First hole band in a continuum model of twisted bilayer MoTe₂ at 3°

Take a moiré period of 6.7 nm and a mass of 0.6 mₑ, rounded so that a wave p = (h, j), in reciprocal vectors 60° apart, costs 74|p|² = 74(h² + hj + j²) meV. Summing over g = (1, 0), (−1, 1), (0, −1), and with illustrative couplings, one valley's holes see −10 Σ cos(g·r + 50°) in layer 1 and −10 Σ cos(g·r − 50°) in layer 2. Tunnelling out of layer 2 multiplies by −13 Σ exp(iq·r), over q = (−1/3, −1/3), (2/3, −1/3), (−1/3, 2/3). Bloch vector k has p = k + G + K in layer 1 and k + G − K in layer 2, with K = (1/3, 1/3). G is any reciprocal vector. With bands E₁(k) ≤ E₂(k) ≤ …, bound the first one's width W and the gap Δ = min E₂ − max E₁, and test whether the band is topological.

Bounds not marked as approximate are rounded outwards (lower ones down, upper ones up), scaled squared distances up and margins down. Percentages and bounds on W and Δ come from the printed numbers.

The potential is at least −19.3 and the tunnelling at most 39 in norm, so H ≥ 74|p|² − 58.3. Using that on the waves beyond a cutoff, in the Schur complement, gives a lower matrix to set against Ritz's. At Γ and ±K, combine each wave with its turns by 120°, which takes (1, 0) to (−1, 1), and by 240°, weighted by 1, ωᵐ and ω²ᵐ, with ω = exp(2πi/3). H conserves this rotation index m, and the waves with |p|² ≤ 1/3 give these small matrices:

k | m | layer: diagonal entry | size of coupling | lowest level ≤ | with more waves
Γ | 0 | 1: 74/3 − 10 cos 50° ≈ 18.24; 2: 74/3 − 10 cos 50° ≈ 18.24 | 26 | −7.76 | [−11.74, −11.73]
Γ | 1 | 1: 74/3 − 10 cos 170° ≈ 34.515; 2: 74/3 − 10 cos 170° ≈ 34.515 | 13 | 21.52 | [14.68, 14.69]
Γ | 2 | 1: 74/3 − 10 cos 290° ≈ 21.25; 2: 74/3 − 10 cos 290° ≈ 21.25 | 13 | 8.25 | [6.69, 6.70]
K | 0 | 1: 74/3 − 10 cos 50° ≈ 18.24; 2: 0 | 13√3 | −15.17 | [−19.58, −19.57]
K | 1 | 1: 74/3 − 10 cos 290° ≈ 21.25 | – | 21.25 | [14.90, 14.91]
K | 2 | 1: 74/3 − 10 cos 170° ≈ 34.515 | – | 34.52 | [23.50, 23.51]

Inversion with the layers swapped gives −K the levels of K, with the same m. In the whole zone |k| ≤ 1/√3, and one lower matrix serves for all levels below 16 if the omitted waves lie higher:

waves | omitted waves at least | upper − lower for E₁ and E₂ at the corners
24 | 74(√(13/3) − 1/√3)² − 58.3 ≈ 109 | up to about 0.42
42 | 74(√(19/3) − 1/√3)² − 58.3 ≈ 220 | up to about 0.0069

The symmetry k → −k, the rotations and a mirror with complex conjugation leave 1/12 of the zone, a triangle with corners Γ = (0, 0), M = (1/2, 0) and K = (1/3, 1/3). Cut it into cells, and let μ ≤ E₁ be the lower matrix's least eigenvalue. For any point c, μ − 74|k − c|² is concave in k, so its least value at the corners bounds the whole cell. With rounded entries, four triangles give E₁ ≥ −20.62:

corners | μ there | c | 74 × squared distance to c | least difference
Γ, M, (1/6, 1/6) | −11.74, −18.72, −16.71 | (0.34, 0) | 8.56, 1.90, 2.15 | −20.62
(1/6, 1/6), (1/3, 1/12), K | −16.71, −18.11, −19.58 | (0.33, 0.25) | 3.50, 2.02, 0.54 | −20.21
(1/3, 1/12), (5/12, 1/6), K | −18.11, −19.14, −19.58 | (0.33, 0.25) | 2.02, 0.54, 0.54 | −20.13
(1/3, 1/12), M, (5/12, 1/6) | −18.11, −18.72, −19.14 | (0.45, 0.11) | 1.30, 0.68, 0.19 | −19.41

From above, freeze each cell's lowest state at its centre. Its energy is convex in k, so the corners prove E₁ ≤ −9.45:

corners | frozen state's energy there
Γ, (1/4, 0), (1/12, 1/12) | −9.45, −14.40, −13.23
(1/12, 1/12), (1/4, 0), (1/6, 1/6) | −13.01, −15.06, −16.15
(1/6, 1/6), M, K | −15.60, −16.62, −18.11
(1/4, 0), M, (1/6, 1/6) | −15.37, −17.59, −15.31

E₂ is bounded from below like E₁, after adding to the lower matrix a large multiple of the projector on the centre's lowest state, which has rank one. Conversely, E₁ ≤ −19.573 at K, E₁ ≥ −11.731 at Γ and E₂ ≤ 6.697 at Γ, so Δ ≤ 18.428 and W ≥ 7.842. The slack is the distance to that, as a share of it. Now bisect the worst cell repeatedly, each half keeping its parent's bound if that is better. Here the corner values and distances aren't rounded.

triangles, at most | min E₁ ≥ | max E₁ ≤ | min E₂ ≥ | W ≤ | slack | time
4 | −20.51 | −9.45 | 5.32 | 11.06 | 41% | 93 ms
16 | −19.585 | −11.729 | 6.695 | 7.856 | 0.18% | 0.4 s

So 7.842 ≤ W ≤ 7.856 and 18.424 ≤ Δ ≤ 18.428 meV. The band is isolated, with Δ/W ≥ 2.3, and has m = 0, 0 and 0 at Γ, K and −K. Up to sign, their sum is the Chern number modulo 3, so that is a multiple of 3, perhaps zero.

As the phase varies from its 50°, these are the lowest state's m and the least margin by which it lies below the next:

phase | Γ | K | −K
10° | 0, by 27 | 0, by 42 | 0, by 42
40° | 0, by 21 | 0, by 36 | 0, by 36
70° | 0, by 12 | 0, by 29 | 0, by 29
100° | 0, by 2.9 | 0, by 24 | 0, by 24
130° | 2, by 2.9 | 0, by 21 | 0, by 21
160° | 2, by 4.1 | 0, by 23 | 0, by 23

So bands 1 and 2 touch at Γ between 100 and 130°.